Raising a lower bound with batches of operators: the valence electrons of OF⁺ at 1.35 Å

OF⁺, with its nuclei 1.35 Å apart along z. We keep 12 electrons in 8 delocalized ROHF/cc-pVTZ orbitals of the triplet, named by their main parts, and freeze the other 4. Filled in the mean field: 1 = σ(O–F) + s(F) + s(O), 2 = s(F) − s(O), 3 = σ(O–F) − s(F) − s(O), 4 = px(F), 5 = py(F). Half filled: 6 = px(O), 7 = py(O). Empty: 8 = σ*(O–F).

Let a_p and b_p remove an up and a down electron from orbital p, and E_pq = a_p†a_q + b_p†b_q. Then H = Σ h_pq E_pq + ½ Σ (pq|rs) (E_pq E_rs − δ_qr E_ps) is defined by these rounded integrals, with h_pq = h_qp and (pq|rs) = (qp|rs) = (rs|pq). Any others are set to zero. That can drop small repulsion integrals. With that and the rounding, this H is only a model of the active space. Energies are in millihartree.
h11 = −8871, h22 = −7714, h33 = −7536, h44 = −7926, h55 = −7926, h66 = −7034, h77 = −7034, h88 = −7600, h12 = −293, h13 = −423, h18 = 383, h23 = 469, h28 = 462, h38 = 442, h46 = 193, h57 = 193
(11|11) = 771, (11|22) = 578, (11|33) = 625, (11|44) = 758, (11|55) = 758, (11|66) = 532, (11|77) = 532, (11|88) = 721, (22|22) = 646, (22|33) = 622, (22|44) = 527, (22|55) = 527, (22|66) = 685, (22|77) = 685, (22|88) = 619, (33|33) = 651, (33|44) = 581, (33|55) = 581, (33|66) = 611, (33|77) = 611, (33|88) = 657, (44|44) = 881, (44|55) = 797, (44|66) = 425, (44|77) = 412, (44|88) = 671, (55|55) = 881, (55|66) = 412, (55|77) = 425, (55|88) = 671, (66|66) = 863, (66|77) = 777, (66|88) = 607, (77|77) = 863, (77|88) = 607, (88|88) = 746
(12|12) = 157, (13|13) = 100, (14|14) = 129, (15|15) = 129, (16|16) = 40, (17|17) = 40, (18|18) = 114, (23|23) = 158, (24|24) = 50, (25|25) = 50, (26|26) = 123, (27|27) = 123, (28|28) = 82, (34|34) = 27, (35|35) = 27, (36|36) = 32, (37|37) = 32, (38|38) = 204, (45|45) = 42, (46|46) = 59, (48|48) = 32, (57|57) = 59, (58|58) = 32, (67|67) = 43, (68|68) = 31, (78|78) = 31
(11|12) = 79, (11|13) = 76, (11|18) = −82, (11|23) = −101, (11|28) = −70, (11|38) = −105, (11|46) = −58, (11|57) = −58, (22|12) = −59, (22|13) = 15, (22|18) = 24, (22|23) = 39, (22|28) = −32, (22|38) = 65, (22|46) = 30, (22|57) = 30, (33|13) = 22, (44|12) = 175, (44|18) = −103, (44|23) = −147, (44|28) = −24, (44|38) = −183, (44|46) = −123, (44|57) = −104, (55|12) = 175, (55|18) = −103, (55|23) = −147, (55|28) = −24, (55|38) = −183, (55|46) = −104, (55|57) = −123, (66|12) = −166, (66|13) = 55, (66|18) = 57, (66|23) = 108, (66|28) = −79, (66|38) = 165, (66|46) = 101, (66|57) = 85, (77|12) = −166, (77|13) = 55, (77|18) = 57, (77|23) = 108, (77|28) = −79, (77|38) = 165, (77|46) = 85, (77|57) = 101, (88|12) = 18, (88|13) = 74, (88|18) = −47, (88|23) = −51, (88|28) = −67, (88|38) = −39, (88|46) = −22, (88|57) = −22
(12|13) = −51, (12|18) = −62, (12|23) = −106, (12|28) = 46, (12|38) = −161, (12|46) = −90, (12|57) = −90, (13|18) = −29, (13|28) = −75, (13|38) = 32, (13|46) = 22, (13|57) = 22, (14|24) = 64, (14|26) = −48, (14|34) = −18, (14|48) = −31, (14|68) = 19, (15|25) = 64, (15|27) = −48, (15|35) = −18, (15|58) = −31, (15|78) = 19, (16|24) = −28, (16|26) = −56, (16|36) = −13, (16|68) = 21, (17|25) = −28, (17|27) = −56, (17|37) = −13, (17|78) = 21, (18|38) = 72, (18|46) = 40, (18|57) = 40, (23|28) = 12, (23|38) = 131, (23|46) = 62, (23|57) = 62, (24|34) = −22, (24|36) = 13, (24|48) = −12, (25|35) = −22, (25|37) = 13, (25|58) = −12, (26|36) = 30, (26|68) = −30, (27|37) = 30, (27|78) = −30, (28|38) = −32, (28|46) = −20, (28|57) = −20, (34|48) = −14, (35|58) = −14, (38|46) = 89, (38|57) = 89, (46|57) = 50

E₀ is the lowest energy of this finite-basis H for 12 electrons with total spin 1. ⟨H⟩ is linear in the moments γ_pq = ⟨E_pq⟩ and Γ(pq|rs) = ⟨E_pq E_rs⟩ − δ_qr γ_ps, the spin-free one- and two-electron reduced density matrices (RDMs). As H is real, we can take the state to be real, with γ_pq = γ_qp and Γ(pq|rs) = Γ(rs|pq) = Γ(qp|sr). Minimizing ⟨H⟩ over all values of the moments that meet a chosen set of necessary conditions is a semidefinite program, and gives a lower bound (the variational 2-RDM method, or bootstrap).

Our operators are the excitations E_pq, the triplet excitations M_pq = √6 b_p†a_q, the singlet pairs S_pq = b_q a_p + b_p a_q, the triplet pairs T_pq = √6 a_q a_p, the hole pairs S† and T†, and c_p = √2 a_p and c†. The square roots only clear fractions. Averaging a state over all directions of its spin leaves γ and Γ unchanged, so we always do so, for trial states too. Then γ and Γ determine the averages of our operators' products.

The N-representability conditions that we impose are:
- Sum rules, two for the number of electrons and one for the total spin: Σ γ_pp = 12, Σ_r Γ(pq|rr) = 11γ_pq and Σ Γ(pq|qp) = −52.
- Box bounds: 0 ≤ γ_pp ≤ 2, 0 ≤ Γ(pp|qq) ≤ 4, and any other γ is within ±1 and Γ within ±2.
- ⟨A†A⟩ ≥ 0 for each single operator A above.
- The square O†O has ⟨O†O⟩ ≥ 0 for every real combination O of the operators in a chosen basis, so that their moment matrix ⟨A†B⟩ is positive semidefinite. It has a block for each type of operator, and the constant 1 counts as type E. Complete blocks give the P (S, T), Q (S†, T†) and G (E, M) conditions.

This H is small enough to diagonalize, so we do that first. To make a trial state, we take the main kets of the exact lowest state, and optimize and round their amplitudes. This trial state, which we don't normalize, gives an upper bound. In its kets, pq creates the singlet pair a_p†b_q† + a_q†b_p†, pp creates a_p†b_p†, and a lone p creates a_p†.
ψ = 200|11 22 33 44 55 6 7⟩ + 39|11 22 33 44 77 5 6⟩ − 39|11 22 33 55 66 4 7⟩ − 27|11 22 44 55 88 6 7⟩ − 25|11 22 38 44 77 5 6⟩ + 25|11 22 38 55 66 4 7⟩ − 13|11 22 38 44 55 6 7⟩ − 12|11 22 33 66 77 4 5⟩ − 7|11 33 44 55 88 6 7⟩ + 6|13 22 44 55 88 6 7⟩ − 6|18 22 33 44 55 6 7⟩ − 5|11 26 33 44 55 7 8⟩ + 5|11 27 33 44 55 6 8⟩ − 5|18 22 33 44 77 5 6⟩ + 5|18 22 33 55 66 4 7⟩ − 5|22 33 44 55 88 6 7⟩ − 4|11 22 33 44 88 6 7⟩ − 4|11 22 33 55 88 6 7⟩ + 4|11 22 44 77 88 5 6⟩ − 4|11 22 55 66 88 4 7⟩ + 3|11 22 38 66 77 4 5⟩ + 3|11 22 66 77 88 4 5⟩ − 3|11 23 44 55 88 6 7⟩ − 3|11 33 44 77 88 5 6⟩ + 3|11 33 55 66 88 4 7⟩ + 2|11 23 44 77 88 5 6⟩ − 2|11 23 55 66 88 4 7⟩ + 2|16 22 33 44 55 7 8⟩ − 2|17 22 33 44 55 6 8⟩ − |13 22 66 77 88 4 5⟩
Its energy is U ≈ −55719.542, and its correlation energy, counted from its first ket, is 100. The orbitals hold 1.99, 1.99, 1.90, 1.94, 1.94, 1.06, 1.06 and 0.11 electrons, each rounded separately. By the gap we mean U minus the lower bound, and by a gain or loss a rise or fall of the lower bound. We also solve with complete blocks beforehand, and use that bound and E₀ to judge our progress and decide when to stop.

We start from the 99 operators that come nearest to annihilating ψ, and add 22 by a quick search that, after each solve, takes the candidate with the highest estimated gain per operator. That gives this basis:
Block E: all but E11, E22, E31, E32, E33, E34, E35, E41, E42, E43, E45, E51, E52, E53, E54, E61, E63, E65, E67, E71, E72, E73, E74, E76, E81, E82, E84, E85 and E86
Block M: M11, M12, M13, M14, M15, M16, M17, M18, M21, M22, M23, M24, M25, M26, M27, M28, M38, M44, M48, M55, M58, M83, M86
Block S: S18, S28, S48, S58, S68, S78, S88
Block S†: all but S34†, S35†, S36†, S37†, S48†, S58†, S68† and S78†
Block T: T18, T28, T38, T48, T58, T68, T78
Block T†: all but T34†, T35†, T36†, T37†, T47†, T48†, T56†, T58†, T67†, T68† and T78†
Block c: c8
Block c†: c1†, c2†
The bound is then −55843.6.

For a large molecule, one solve for each operator is too slow, so here we add batches of up to 8. A candidate is an operator or small group that would give its block a negative eigenvalue at the minimizer, and its square is that of the lowest eigenvector. In each round we shortlist up to 80 candidates, by cheap estimates that use ψ. Choices are made before rounding, and ties or very near ties are broken arbitrarily. Gains, losses and computed bounds follow from the rounded gaps, so a very small gain or loss shows as zero. Moments, matrix entries, weights and other diagnostics are each rounded from unrounded values, so they can disagree in the last digits, or show as zero when small. Numbers are computed in floating point unless they are called proved. Proved bounds are rounded outwards, and the windows between them come from the printed numbers, as do percentages. By the minimizer we mean the optimal moments, taken near their analytic centre if they aren't unique.

If a square averages to −v at the minimizer, forcing it up to zero should raise the bound by about kv²/2, where k is its stiffness. A new operator often gains more than that, since it allows other squares too. One extra solve gives the stiffness of every square: 1/k = gᵀ(∇²Φ)⁻¹g, where g is the gradient of that average with respect to the independent moments, and Φ = −μ Σ log det is the interior-point solver's barrier, summed over the blocks and scalar inequalities, at the central path's point with μ = gap/200.

Candidates can overlap, if they push the minimizer the same way. With C_ij = g_iᵀ(∇²Φ)⁻¹g_j, the overlap of two is C_ij/√(C_ii C_jj), and a batch's joint estimate is the maximum of w·v − wᵀCw/2 over weights w ≥ 0. We fill batches in several ways: by violation per operator, by estimate per operator, by whatever adds most to the joint estimate per operator, and by estimate within each of the two most promising blocks, if that gives a full batch that is new. To offset the factors √6, we divide the violations in blocks M, T and T† by 3 before comparing them. We then solve again for each batch and keep the best. The gains of single candidates and pairs are shown only for comparison, and the pairs are mostly those with the lowest and highest overlaps.

The dual solution is a certificate: it writes ⟨H⟩ as the bound plus nonnegative terms, such as weighted squares. A term's slack is its value in ψ, so the slacks add up to the gap and show where the bound, or ψ, falls short. In a tight certificate, an operator's square can therefore have a large weight only if the operator nearly annihilates ψ. A certificate's split into squares isn't unique, so squares that we quote in different places can come from different splits.

Round 1. The gap is 124.1.
Slack in each block or other part of the certificate, leaving out any that rounds to zero: single operators 4, E 72, M 26, S† 20, T† 2.
Terms with most slack, taking at most one from each block: the square of E23 + 0.97 E38 + 0.72 E18 + 1.59 + … with weight 191 has 22; the square of M16 + 0.9 M14 − 0.32 M86 − 0.07 M26 + … with weight 66 has 18; the square of S11† + 0.74 S22† − 0.71 S28† + 0.55 S13† + … with weight 58 has 15.
The candidates in any of the batches:
add | lowest eigenvector of the enlarged matrix | eigenvalue −v | eigenvector's square in ψ | k | kv²/2 | gain
E22 | 0.5 E22 + 0.4 E38 − 0.4 E44 + 0.3 E28 + … | −0.038 | 0.039 | 1600 | 1.2 | 3.6
E32 | 0.5 E32 + 0.5 E46 + 0.4 E57 + 0.3 E66 + … | −0.14 | 0.041 | 540 | 5.3 | 16.2
E41 | 0.7 E68 + 0.7 E41 − 0.2 E62 − 0.08 E48 + … | −0.47 | 0.079 | 65 | 7.2 | 11.7
E42 | 0.7 E42 − 0.7 E68 + 0.3 E62 + 0.04 E48 + … | −0.29 | 0.074 | 33 | 1.4 | 3.0
E61 | 0.9 E68 + 0.4 E61 − 0.3 E62 − 0.05 E36 + … | −0.22 | 0.22 | 100 | 2.4 | 7.2
E73 | 0.9 E78 + 0.5 E73 − 0.04 E37 + … | −0.35 | 0.19 | 120 | 7.4 | 8.1
E81 | 0.6 E18 + 0.4 E57 + 0.3 E38 + 0.2 E81 + … | −0.052 | 0.053 | 2800 | 3.8 | 15.4
E86 | 0.5 E86 + 0.5 E14 + 0.4 E16 − 0.4 E26 + … | −0.55 | 0.27 | 37 | 5.6 | 30.1
M32 | 0.6 M12 − 0.4 M32 + 0.3 M38 + 0.3 M28 + … | −0.085 | 0.024 | 450 | 1.6 | 3.8
M41, M61, M68 | 0.6 M68 − 0.6 M41 − 0.3 M61 − 0.2 M86 + … | −0.50 | 0.32 | 39 | 4.9 | 10.2
M46 | 0.7 M46 − 0.7 M18 + 0.3 M28 + 0.09 M38 + … | −1.0 | 0.11 | 3.6 | 1.8 | 9.4
M46, M66 | 0.6 M46 − 0.6 M18 + 0.4 M66 + 0.3 M28 + … | −1.5 | 0.20 | 12 | 14 | 32.3
M66 | 0.7 M18 − 0.5 M28 − 0.4 M66 + 0.2 M23 + … | −0.51 | 0.44 | 22 | 2.9 | 12.2
M77 | 0.8 M38 + 0.4 M23 − 0.3 M77 + 0.3 M44 + … | −0.22 | 0.30 | 64 | 1.5 | 5.6
M88 | 0.8 M88 − 0.4 M38 − 0.4 M28 − 0.2 M44 + … | −0.46 | 0.080 | 27 | 2.9 | 8.6
S37 | 0.9 S78 + 0.5 S37 − 0.2 S58 | −0.30 | 0.18 | 12 | 0.5 | 4.0
S48† | 0.7 S48† + 0.6 S16† − 0.3 S26† − 0.09 S14† + … | −0.54 | 0.035 | 62 | 9.0 | 11.7
S48†, S68† | 0.6 S16† + 0.6 S48† + 0.4 S68† − 0.4 S26† + … | −0.80 | 0.079 | 57 | 18 | 39.0
S68† | 0.6 S26† − 0.6 S16† − 0.5 S68† − 0.08 S14† + … | −0.44 | 0.21 | 32 | 3.1 | 20.4
T48† | 0.7 T16† + 0.6 T48† − 0.3 T26† − 0.05 T14† + … | −0.56 | 0.061 | 35 | 5.5 | 11.7
Some pairs of them:
one | other | overlap | gain from both
E41 | S48† | 0.81 | 12.8
E61 | S48† | −0.26 | 22.9
E81 | S48†, S68† | 0.02 | 45.1
S48† | T48† | 0.89 | 13.3
The batches:
filled by | candidates | sum of estimates | joint estimate | gain
most violated | E86; S48†; E41; S68†; E73; M46; S37; E42 | 36.0 | 22 | 50.5
highest estimates | S48†, S68†; E73; E41; M46, M66; E86; T48† | 57.7 | 26 | 53.8
best joint estimate | S48†, S68†; E73; E32; E81; M32; E41; M66 | 46.2 | 43 | 71.9
block E only | E73; E41; E86; E32; E81; E61; E42; E22 | 34.3 | 35 | 69.4
block M only | M46, M66; M88; M41, M61, M68; M32; M77 | 24.9 | 23 | 51.9
We keep E32, E41, E73, E81, M32, M66, S48† and S68†.

Round 2. The gap is 52.2.
Slack by part: single operators 4, E 34, M 5, S† 7, T† 2.
The candidates in any of the batches:
add | eigenvector | −v | in ψ | k | kv²/2 | gain
E11 | 0.5 E66 − 0.4 E11 + 0.4 E46 + 0.4 E57 + … | −0.0052 | 0.014 | 9900 | 0.1 | 1.6
E22 | 0.6 E46 − 0.5 E44 + 0.4 E22 + 0.2 E13 + … | −0.0068 | 0.014 | 4300 | 0.1 | 0.9
E34 | 0.7 E36 − 0.6 E34 + 0.2 E14 + 0.1 E26 + … | −0.12 | 0.057 | 0.15 | <0.1 | 0.0
E35 | 0.8 E37 − 0.6 E35 + 0.2 E15 − 0.07 E87 + … | −0.17 | 0.054 | 0.14 | <0.1 | 0.0
E51 | 0.8 E78 + 0.5 E51 + 0.1 E73 − 0.1 E27 + … | −0.058 | 0.045 | 360 | 0.6 | 1.5
E61 | 0.8 E68 + 0.5 E41 + 0.2 E61 − 0.2 E48 + … | −0.037 | 0.045 | 1600 | 1.1 | 1.6
E63 | E68 + 0.2 E63 + 0.1 E41 + 0.1 E16 + … | −0.020 | 0.043 | 610 | 0.1 | 0.5
E71 | E78 + 0.2 E71 + 0.2 E73 − 0.05 E25 + … | −0.038 | 0.061 | 720 | 0.5 | 1.4
E82 | 0.8 E28 − 0.4 E57 − 0.3 E77 + 0.08 E82 + … | −0.0088 | 0.015 | 5700 | 0.2 | 1.3
E86 | 0.6 E68 − 0.5 E26 − 0.4 E36 + 0.2 E86 + … | −0.046 | 0.042 | 580 | 0.6 | 2.2
M31 | 0.6 M22 + 0.5 M11 − 0.3 M28 − 0.2 M31 + … | −0.0088 | 0.011 | 2000 | 0.1 | 0.5
M33 | 0.8 M38 + 0.5 M33 − 0.2 M28 − 0.2 M83 + … | −0.025 | 0.025 | 140 | <0.1 | 0.2
M36 | 0.9 M16 + 0.3 M14 − 0.3 M36 + 0.2 M26 + … | −0.012 | 0.0061 | 820 | 0.1 | 0.1
M77 | 0.8 M18 − 0.5 M28 + 0.2 M13 − 0.1 M77 + … | −0.034 | 0.046 | 1100 | 0.6 | 2.0
M81 | 0.7 M18 + 0.4 M13 + 0.3 M22 − 0.05 M81 + … | −0.0086 | 0.022 | 2600 | 0.1 | 0.5
M82 | 0.9 M28 + 0.3 M22 − 0.2 M13 − 0.06 M82 + … | −0.0084 | 0.021 | 1200 | <0.1 | 0.3
M87 | 0.9 M17 + 0.3 M15 + 0.2 M27 − 0.09 M87 + … | −0.0089 | 0.021 | 610 | <0.1 | 0.1
M88 | 0.7 M88 − 0.6 M38 − 0.3 M55 + 0.2 M83 + … | −0.11 | 0.056 | 55 | 0.3 | 1.7
S34† | 0.8 S34† + 0.4 S16† + 0.3 S68† − 0.2 S24† + … | −0.13 | 0.029 | 0.57 | <0.1 | 3.0
S35†, S37† | 0.7 S35† − 0.7 S37† + 0.1 S17† − 0.07 S27† + … | −0.18 | 0.027 | 0.14 | <0.1 | 1.0
S36† | 0.7 S36† − 0.4 S48† + 0.4 S14† + 0.2 S26† + … | −0.067 | 0.0032 | 0.16 | <0.1 | 0.5
S58† | 0.7 S58† + 0.6 S17† − 0.4 S15† − 0.1 S25† + … | −0.086 | 0.027 | 310 | 1.1 | 2.3
T47† | 0.9 T45† − 0.5 T47† | −0.035 | 0.011 | 280 | 0.2 | 0.7
T58† | 0.9 T17† + 0.4 T58† − 0.2 T25† − 0.2 T27† + … | −0.040 | 0.023 | 380 | 0.3 | 0.7
Some pairs of them:
one | other | overlap | gain from both
E35 | S35†, S37† | 0.99 | 1.1
E51 | S58† | 0.79 | 2.7
E63 | E86 | −0.46 | 3.6
E71 | T58† | −0.06 | 1.9
The batches:
filled by | candidates | sum of estimates | joint estimate | gain
most violated | E35; S34†; E34; S35†, S37†; S58†; S36†; E51 | 1.7 | 1.1 | 8.7
highest estimates | S58†; E61; M77; E86; E51; E71; M88; T58† | 5.1 | 3.9 | 11.8
best joint estimate | S58†; M77; E61; E86; E82; E63; T47†; M88 | 4.2 | 5.1 | 14.4
block E only | E61; E86; E51; E71; E82; E11; E63; E22 | 3.3 | 3.4 | 12.6
block M only | M77; M88; M81; M31; M36; M33; M82; M87 | 1.2 | 1.2 | 8.0
We keep E61, E63, E82, E86, M77, M88, S58† and T47†.

Round 3. The gap is 37.8.
Slack by part: single operators 2.4, E 23.8, M 4.6, S† 5.2, T† 1.8.
Terms with most slack: the square of E38 − 0.66 E55 + 0.66 E23 + 1.14 + … with weight 218 has 9; the square of S11† + 0.94 S22† − 0.54 S18† + 0.45 S55† + … with weight 71 has 3.0; the square of M13 + 0.93 M23 + 0.83 M18 − 0.71 M28 + … with weight 37 has 2.7.
The off-diagonal moments that lower the minimizer's energy most, relative to ψ, are γ38 = −0.206 (−0.187 in ψ; coefficient 884 in ⟨H⟩, counting every term with this moment), Γ(38|66) = −0.28 (−0.23 in ψ; coefficient 330 in ⟨H⟩), Γ(38|57) = −0.28 (−0.21 in ψ; coefficient 178 in ⟨H⟩) and Γ(46|55) = 0.40 (0.34 in ψ; coefficient −208 in ⟨H⟩).
The candidates in any of the batches:
add | eigenvector | −v | in ψ | k | kv²/2 | gain
E22 | 0.6 E46 + 0.4 E22 − 0.3 E55 − 0.3 E44 + … | −0.0060 | 0.010 | 9600 | 0.2 | 0.8
E34 | 0.8 E36 − 0.6 E34 + 0.2 E14 + 0.1 E24 + … | −0.13 | 0.050 | 0.11 | <0.1 | 0.0
E35 | 0.8 E37 − 0.6 E35 + 0.2 E15 + 0.1 E25 + … | −0.14 | 0.053 | 0.11 | <0.1 | 0.0
M33 | 0.7 M33 + 0.6 M88 + 0.2 M18 − 0.2 M28 + … | −0.062 | 0.029 | 140 | 0.3 | 1.5
M33, M57 | 0.7 M57 + 0.6 M33 + 0.2 M88 + 0.2 M38 + … | −0.33 | 0.079 | 0.029 | <0.1 | 3.2
M73 | M58 − 0.2 M73 − 0.08 M15 − 0.04 M27 + … | −0.075 | 0.029 | 97 | 0.3 | 0.3
M82 | 0.9 M28 + 0.3 M23 − 0.2 M18 − 0.07 M82 + … | −0.016 | 0.028 | 1500 | 0.2 | 0.7
S34† | 0.9 S34† + 0.3 S68† + 0.3 S16† − 0.1 S26† + … | −0.10 | 0.028 | 140 | 0.7 | 2.7
S34†, S36† | 0.7 S34† − 0.6 S36† + 0.2 S68† + 0.2 S48† + … | −0.21 | 0.008 | 0.12 | <0.1 | 2.8
S35† | 0.8 S35† − 0.5 S25† − 0.3 S58† + 0.2 S17† + … | −0.034 | 0.0015 | 800 | 0.5 | 1.4
S35†, S37† | 0.7 S35† − 0.7 S37† − 0.1 S25† + 0.07 S17† + … | −0.16 | 0.025 | 0.10 | <0.1 | 1.4
T34†, T48† | 0.9 T34† + 0.3 T48† + 0.2 T24† − 0.2 T26† + … | −0.040 | 0.0078 | 210 | 0.2 | 0.4
T35† | 0.7 T15† + 0.4 T35† − 0.4 T27† + 0.3 T17† + … | −0.0084 | 0.014 | 530 | <0.1 | 0.1
T56† | 0.7 T56† + 0.6 T47† + 0.3 T45† | −0.10 | 0.002 | 160 | 0.8 | 2.6
T58† | 0.7 T17† + 0.5 T15† − 0.5 T27† + 0.1 T58† + … | −0.0033 | 0.0049 | 2400 | <0.1 | 0.0
T67† | 0.9 T45† + 0.4 T47† + 0.2 T67† | −0.026 | 0.019 | 390 | 0.1 | 0.4
T68† | 0.8 T14† − 0.6 T16† + 0.2 T26† − 0.07 T68† + … | −0.0095 | 0.0053 | 4800 | 0.2 | 0.4
T78† | 0.8 T17† − 0.4 T15† − 0.4 T27† + 0.06 T78† + … | −0.0094 | 0.0079 | 32 | <0.1 | 0.1
Some pairs of them:
one | other | overlap | gain from both
E35 | S35†, S37† | 0.98 | 1.5
M33, M57 | S35†, S37† | 0.97 | 4.9
S34† | T34†, T48† | 0.00 | 3.6
T34†, T48† | T35† | −0.32 | 0.7
The batches:
filled by | candidates | sum of estimates | joint estimate | gain
most violated | E35; E34; S34†, S36†; S35†, S37†; M33, M57 | 0.0 | <0.1 | 7.7
highest estimates | T56†; S34†; S35†; M73; M33; T68†; M82; E22 | 3.2 | 3.5 | 10.0
best joint estimate | T56†; M33; S34†; S35†; T67†; T68†; M73; M82 | 3.1 | 3.7 | 11.9
block T† only | T56†; T68†; T67†; T34†, T48†; T35†; T58†; T78† | 1.3 | 1.6 | 9.2
We keep M33, M73, M82, S34†, S35†, T56†, T67† and T68†. To see why M28 and M82 go together, note that M28|11 33 44 55 88 6 7⟩ = −M82|11 22 33 44 55 6 7⟩. These kets have amplitudes −7 and 200 in ψ, so they cancel in M28 − 0.035 M82. Its square averages to 0.0073 in ψ, against 0.015 for M28 alone.

Round 4. The gap is 25.90.
Slack by part: single operators 2.0, E 13.5, M 3.7, S† 4.7, T† 2.0.
Terms with most slack: the square of E38 + 0.65 E46 + 0.64 E57 + 1.09 + … with weight 200 has 6; the square of M28 − 0.67 M18 − 0.47 M13 − 0.32 M23 + … with weight 82 has 2.7.
Off the diagonal, the energy is lowered most by Γ(44|57) = 0.41 (0.34 in ψ; coefficient −208 in ⟨H⟩), Γ(38|57) = −0.26 (−0.21 in ψ; coefficient 178 in ⟨H⟩), Γ(46|55) = 0.38 (0.34 in ψ; coefficient −208 in ⟨H⟩) and Γ(55|57) = 0.192 (0.164 in ψ; coefficient −246 in ⟨H⟩).
The candidates in any of the batches:
add | eigenvector | −v | in ψ | k | kv²/2 | gain
E22 | 0.5 E38 + 0.4 E77 + 0.4 E57 + 0.3 E22 + … | −0.0031 | 0.0082 | 18000 | 0.09 | 0.60
E34 | 0.8 E36 − 0.6 E34 + 0.08 E68 + 0.05 E24 + … | −0.11 | 0.057 | 0.071 | <0.01 | 0.00
E35 | 0.8 E37 − 0.6 E35 + 0.1 E15 − 0.04 E17 + … | −0.14 | 0.057 | 0.072 | <0.01 | 0.00
E51 | 0.8 E78 + 0.4 E58 + 0.3 E51 − 0.3 E27 + … | −0.010 | 0.041 | 2500 | 0.13 | 0.52
M31 | 0.7 M11 + 0.4 M22 − 0.3 M12 − 0.3 M31 + … | −0.013 | 0.0080 | 2700 | 0.23 | 0.58
M36 | 0.9 M16 + 0.4 M26 − 0.3 M36 + 0.1 M14 + … | −0.0043 | 0.0051 | 1200 | 0.01 | 0.02
M46 | 0.7 M46 + 0.7 M33 + 0.1 M38 + 0.1 M88 + … | −0.25 | 0.082 | 0.018 | <0.01 | 0.10
M53 | 0.7 M58 − 0.6 M53 − 0.3 M73 − 0.2 M15 + … | −0.038 | 0.057 | 0.64 | <0.01 | 0.00
M57 | 0.7 M57 + 0.6 M33 − 0.1 M18 + 0.1 M38 + … | −0.31 | 0.087 | 0.019 | <0.01 | 1.58
M75 | 0.5 M38 − 0.5 M33 − 0.4 M55 − 0.2 M75 + … | −0.065 | 0.091 | 0.29 | <0.01 | 0.00
M81 | 0.7 M18 + 0.5 M38 + 0.3 M11 − 0.06 M81 + … | −0.014 | 0.016 | 3700 | 0.36 | 0.81
M85 | 0.9 M58 + 0.3 M17 − 0.2 M73 − 0.05 M85 + … | −0.010 | 0.022 | 59 | <0.01 | 0.01
S36† | 0.7 S36† − 0.7 S34† − 0.2 S48† − 0.1 S68† + … | −0.16 | 0.007 | 0.067 | <0.01 | 0.07
S37† | 0.7 S37† − 0.7 S35† − 0.08 S58† − 0.07 S17† + … | −0.15 | 0.027 | 0.066 | <0.01 | 0.08
S78† | 0.7 S35† + 0.4 S58† + 0.4 S17† + 0.3 S78† + … | −0.10 | 0.029 | 2.8 | 0.01 | 2.61
T34† | T34† − 0.1 T14† − 0.1 T68† + 0.09 T26† + … | −0.043 | 0.0047 | 780 | 0.72 | 0.77
T35†, T58† | 0.8 T35† + 0.4 T58† + 0.4 T17† + 0.2 T15† + … | −0.047 | 0.0034 | 510 | 0.56 | 1.50
T48† | 0.8 T16† + 0.4 T48† + 0.3 T24† − 0.1 T14† + … | −0.014 | 0.0062 | 1300 | 0.13 | 0.29
Some pairs of them:
one | other | overlap | gain from both
E35 | M53 | 1.00 | 0.00
M57 | S37† | 0.99 | 1.66
M75 | T48† | 0.00 | 0.29
T35†, T58† | T48† | −0.10 | 1.88
The batches:
filled by | candidates | sum of estimates | joint estimate | gain
most violated | S36†; S37†; E35; E34; M57; S78†; M46; M75 | 0.01 | 0.02 | 4.76
highest estimates | T34†; M81; T35†, T58†; M31; T48†; E51; E22 | 2.22 | 1.9 | 5.27
best joint estimate | T34†; M81; M31; T35†, T58†; E51; E22; T48† | 2.22 | 1.9 | 5.27
block M only | M81; M31; M36; M85; M57; M75; M46; M53 | 0.60 | 0.65 | 3.66
We keep E22, E51, M31, M81, T34†, T35†, T48† and T58†. Note that E55|11 22 33 44 55 6 7⟩ = E22|11 22 33 44 55 6 7⟩. So this ket of ψ is annihilated by E55 − E22. Its square averages to 0.074 in ψ, against 3.8 for E55 alone.

Round 5. The gap is 20.63.
The candidates in any of the batches:
add | eigenvector | −v | in ψ | k | kv²/2 | gain
E11 | 0.6 E28 + 0.4 E23 − 0.3 E13 − 0.3 E11 + … | −0.00077 | 0.010 | 25000 | 0.01 | 0.09
E31 | 0.7 E46 − 0.4 E28 + 0.3 E18 + 0.2 E31 + … | −0.0034 | 0.0070 | 2200 | 0.01 | 0.15
E33 | 0.6 E13 − 0.5 E23 − 0.3 E57 − 0.2 E33 + … | −0.00055 | 0.0031 | 7500 | <0.01 | 0.09
E34 | 0.7 E36 − 0.6 E34 + 0.1 E68 − 0.09 E48 + … | −0.11 | 0.056 | 0.056 | <0.01 | 0.00
E35 | 0.8 E37 − 0.6 E35 + 0.1 E15 − 0.07 E58 + … | −0.14 | 0.055 | 0.057 | <0.01 | 0.00
E42 | 0.9 E16 − 0.3 E26 + 0.3 E68 − 0.1 E42 + … | −0.00054 | 0.0054 | 22000 | <0.01 | 0.02
E52 | 0.7 E27 − 0.5 E17 − 0.4 E58 + 0.1 E52 + … | −0.0010 | 0.0074 | 21000 | 0.01 | 0.06
E71 | 0.8 E78 + 0.5 E51 + 0.2 E71 − 0.2 E27 + … | −0.024 | 0.032 | 39 | 0.01 | 1.12
E72 | 0.8 E78 − 0.4 E58 − 0.2 E27 − 0.07 E72 + … | −0.0038 | 0.027 | 19 | <0.01 | 0.17
E84 | 0.7 E48 − 0.5 E68 − 0.3 E16 + 0.05 E84 + … | −0.0025 | 0.015 | 2300 | 0.01 | 0.04
E85 | 0.6 E15 − 0.5 E27 + 0.5 E37 − 0.04 E85 + … | −0.0019 | 0.016 | 33 | <0.01 | 0.00
M46 | 0.7 M33 + 0.7 M46 + 0.2 M88 + 0.1 M38 + … | −0.24 | 0.079 | 0.014 | <0.01 | 0.04
M57 | 0.7 M57 + 0.7 M33 + 0.1 M38 + 0.1 M88 + … | −0.32 | 0.087 | 0.014 | <0.01 | 0.70
S36† | 0.7 S36† − 0.7 S34† − 0.2 S48† − 0.1 S68† + … | −0.17 | 0.007 | 0.054 | <0.01 | 0.06
S37† | 0.7 S37† − 0.7 S35† − 0.08 S27† − 0.05 S17† + … | −0.17 | 0.026 | 0.053 | <0.01 | 0.06
S78† | 0.7 S35† + 0.4 S58† + 0.3 S17† + 0.3 S78† + … | −0.082 | 0.030 | 2.1 | 0.01 | 1.42
T37† | 0.8 T35† + 0.6 T37† + 0.2 T58† − 0.2 T17† + … | −0.14 | 0.022 | 0.062 | <0.01 | 0.12
T78† | 0.7 T17† + 0.5 T58† − 0.3 T27† + 0.2 T78† + … | −0.047 | 0.014 | 56 | 0.06 | 1.60
Some pairs of them:
one | other | overlap | gain from both
E35 | S37† | 0.99 | 0.12
E35 | T37† | 0.98 | 0.14
M46 | S36† | 0.99 | 0.69
S78† | T78† | −0.83 | 2.83
The batches:
filled by | candidates | sum of estimates | joint estimate | gain
most violated | S36†; S37†; E35; M57; E34; S78†; M46; T37† | 0.01 | 0.01 | 3.98
highest estimates | T78†; E31; E71; E52; E11; S78†; E84; E42 | 0.12 | 0.37 | 3.41
best joint estimate | T78†; S78†; E72; E71; E85; E84; E42; S36† | 0.09 | 1.4 | 3.30
block E only | E31; E71; E52; E11; E84; E42; E33; E35 | 0.05 | 0.05 | 1.46
We keep E34, E35, M46, M57, S36†, S37†, S78† and T37†. The new certificate has E34 in the square of E16 + 0.71 E14 − 0.32 E34 + 0.31 E24 + …, with weight 24, and its cross terms with E34 supply −11 of the coefficient −36 of Γ(14|43) in ⟨H⟩.

Round 6. The gap is 16.65.
Slack by part: E 9.2, M 3.1, S† 3.1, T† 1.3.
Terms with most slack: the square of E38 + 0.65 E23 + 0.56 E66 + 0.56 E46 + … with weight 239 has 4.3; the square of S22† + 0.78 S11† + 0.63 S77† + 0.63 S66† + … with weight 41 has 2.0; the square of M38 + 0.88 M18 − 0.88 M28 + 0.78 M23 + … with weight 29 has 1.7.
The candidates in any of the batches:
add | eigenvector | −v | in ψ | k | kv²/2 | gain
E43 | 0.7 E68 + 0.6 E43 + 0.2 E63 − 0.1 E36 + … | −0.028 | 0.010 | 3300 | 1.3 | 1.61
E45 | 0.9 E47 − 0.4 E56 + 0.3 E45 | −0.0051 | 0.0020 | 1700 | 0.02 | 0.07
E53 | 0.7 E78 + 0.6 E53 + 0.2 E73 − 0.2 E58 + … | −0.027 | 0.010 | 3400 | 1.2 | 1.38
E54 | 0.8 E56 − 0.6 E47 + 0.2 E54 | −0.0036 | 0.0026 | 1500 | 0.01 | 0.04
E65 | E47 − 0.3 E56 − 0.09 E65 | −0.0057 | 0.0015 | 1700 | 0.03 | 0.07
E71 | 0.8 E78 − 0.4 E58 − 0.2 E27 + 0.1 E71 + … | −0.0070 | 0.027 | 6200 | 0.15 | 0.23
E72 | 0.8 E78 − 0.5 E58 + 0.2 E25 − 0.07 E72 + … | −0.0039 | 0.029 | 4500 | 0.03 | 0.09
E85 | 0.8 E27 − 0.4 E25 − 0.4 E78 + 0.06 E85 + … | −0.0027 | 0.013 | 5500 | 0.02 | 0.04
S33, S66, S77 | 0.8 S88 + 0.4 S66 + 0.4 S77 + 0.1 S33 + … | −0.068 | 0.10 | 69 | 0.16 | 0.15
T36† | 0.7 T48† + 0.6 T36† + 0.2 T14† + 0.2 T68† + … | −0.037 | 0.0025 | 560 | 0.38 | 0.64
T78† | 0.7 T58† + 0.5 T37† − 0.3 T35† + 0.2 T78† + … | −0.059 | 0.0057 | 370 | 0.64 | 1.07
Some pairs of them:
one | other | overlap | gain from both
E45 | E54 | 0.76 | 0.10
E45 | E65 | 0.97 | 0.08
E53 | E72 | 0.11 | 1.61
T36† | T78† | −0.26 | 2.48
The batches:
filled by | candidates | sum of estimates | joint estimate | gain
most violated | E43; E53; S33, S66, S77; T78†; T36†; E71 | 3.83 | 4.5 | 6.07
highest estimates | E43; E53; T78†; T36†; E71; S33, S66, S77 | 3.83 | 4.5 | 6.07
best joint estimate | E43; E53; T78†; T36†; S33, S66, S77; E85 | 3.70 | 4.5 | 5.76
block E only | E43; E53; E71; E72; E65; E45; E85; E54 | 2.76 | 3.3 | 4.61
We keep E43, E53, E71, S33, S66, S77, T36† and T78†.

With 48 operators added, the bound is −55730.12 and the gap is 10.58. We stop here, because little is left to gain in this way.

To judge what completing one block would gain, we can add up kv²/2 over the negative eigenvectors that it would have at the last minimizer:
block | lowest eigenvalue | Σ kv²/2 | gain
E | −0.0036 | 0.09 | 0.33
M | −0.015 | 0.07 | 0.14
S | −0.035 | 0.34 | 0.36
T | 0.038 | 0 | 0.00
Completing every block, which gives all of P, Q and G, would leave a gap of 9.74. Adding the T1 and T2 conditions as well, ⟨O†O + OO†⟩ ≥ 0 for every cubic O, would leave 4.07.

The sum-of-squares certificate for the conditions that we chose, rounded to rational numbers and verified in exact arithmetic, proves E₀ ≥ −55730.13. These are some of its main squares:
weight | operator | slack
286 | E38 + 0.61 E23 + 0.5 E46 + 0.5 E57 + … | 3.7
175 | M28 − 0.34 M11 − 0.14 M22 + 0.12 M31 + … | 0.7
60 | S58† − 0.91 S37† − 0.22 S17† + 0.22 S78† + … | 0.2
60 | S48† − 0.91 S36† − 0.22 S16† + 0.22 S68† + … | 0.2
51 | E78 + 0.85 E53 − 0.65 E27 + 0.29 E73 + … | 0.6
51 | E68 + 0.86 E43 − 0.67 E26 + 0.3 E24 + … | 0.6
Since E23 puts an electron into the nearly full s(F) − s(O), it nearly annihilates ψ, and its square averages to only 0.0074 there.
Since M28 puts an electron into the nearly full s(F) − s(O), it nearly annihilates ψ, and its square averages to only 0.015 there.
Note that S58†|11 22 33 44 77 5 6⟩ = −S78†|11 22 33 44 55 6 7⟩. These kets have amplitudes 39 and 200 in ψ, so they cancel in S58† + 0.2 S78†. Its square averages to 0.021 in ψ, against 0.049 for S58† alone.

With the trial state, we have proved −55730.13 ≤ E₀ ≤ −55719.54, a window of 10.59, or 11% of ψ's correlation energy. Our earlier diagonalization gave E₀ ≈ −55720.80, so the lower bound is off by 9.33 and the upper by 1.26.